11 repelling beads joined by 27 springs into a bipyramid over a 9-gon

Classical beads a to k move in a plane. Each of the springs ab, ai, aj, ak, bc, bj, bk, cd, cj, ck, de, dj, dk, ef, ej, ek, fg, fj, fk, gh, gj, gk, hi, hj, hk, ij, ik has the energy r²/2, and each of the 55 pairs of beads adds 1/r³, r being their distance. Springs can cross. Enclose the lowest energy E₀.

Bounds are rounded outwards (lower ones down, upper ones up), the best c down, and energies in other dimensions up. Unless stated otherwise, gaps come from the printed bounds, and shares of the gap are rounded so that they add up.

For any w > 0, 1/r³ ≥ m(w) − wr²/2 with m = (5/2)(w/3)^(3/5), and equality at w = 3/r⁵. Giving each pair a weight w leaves Σ m(w) plus a quadratic form in the positions, with the matrix Ω = L − L(w), where L is the springs' graph Laplacian and L(w) that of the weights. So Ω ⪰ 0 proves E₀ ≥ Σ m(w).

Equal weights. The degrees are 4, 4, 4, 4, 4, 4, 4, 4, 4, 9, 9, and det(λ − L) = λ(λ − 5)²(λ − 9)(λ − 11)(λ³ − 12λ² + 45λ − 53)². Its lowest nonzero root, 2.4679, must cover the eigenvalue 11w of L(w), so w = 0.2243 (rounded down) and E₀ ≥ 29.00.

Paths. There are 27, 28 pairs at graph distances D = 1, 2. Try w = c/D⁵. By Cauchy–Schwarz a pair's r² is at most D times the sum of r² along a shortest path, so it loads each spring there by c/D⁴, shared equally among such paths. The loads, divided by c, are
aj ak bj bk cj ck dj dk ej ek fj fk gj gk hj hk ij ik: 1 + (25/9)/16 = 1.1736
ab ai bc cd de ef fg gh hi: 1 + (2/3)/16 = 1.0417
Loads up to 1 keep Ω ⪰ 0, so c ≈ 0.8521. The unrounded c gives m ≈ 1.1748, 0.1468 and E₀ ≥ 35.83. Testing Ω directly allows c = 0.9024, for 37.08.

Free weights. E is convex in the Gram matrix of the beads, so its minimum in 10 dimensions is easy to find, and its unrounded distances give the best w, here rounded down.
pairs | D | r | w | m | r in 2D
ab ai bc cd de ef fg gh hi | 1 | 1.232 | 1.05 | 1.3316 | 1.01–1.07
aj ak bj bk cj ck dj dk ej ek fj fk gj gk hj hk ij ik | 1 | 1.367 | 0.627 | 0.9773 | 1.18–2.02
ac ah bd bi ce df eg fh gi | 2 | 1.965 | 0.102 | 0.3287 | 1.89–2.00
ad ag be bh cf ci dg eh fi | 2 | 2.120 | 0.07 | 0.2623 | 2.50–2.74
ae af bf bg cg ch dh di ei | 2 | 2.029 | 0.0872 | 0.2992 | 2.63–3.14
jk | 2 | 1.123 | 1.67 | 1.7591 | 0.85
Ω has the diagonal 0.128, 0.128, 0.128, 0.128, 0.128, 0.128, 0.128, 0.128, 0.128, 1.687, 1.687, and exact elimination finds only the positive pivots 0.128, 0.108, 0.05, 0.03, 0.03, 0.02, 0.02, 0.02, 0.02, 0.009. So E₀ ≥ 39.34. Weights of 14 digits (0.01 s) give 39.42, and with the best of 150 descents in 2D,
39.42 ≤ E₀ ≤ 44.94.

Relative to the upper bound, the gap is 35% with equal weights, 20% with paths, 17% with the best c and 12% with free weights. The relaxed optimum spans 7 dimensions (numerically), with Σx² = 4.28, 4.28, 2.46, 2.46, 0.631, 0.252, 0.252 along its principal axes. The trial has Σx² = 11.6, 9.27. Of the gap, from unrounded values, under 0.1% is the quadratic form Ω, and the tangents lose over 99.9%, led by the rows of aj (44.2%), ab (21.2%) and ae (20.4%). The best energies found in 1D (105.67) and in 3D (41.00) obey the same bound.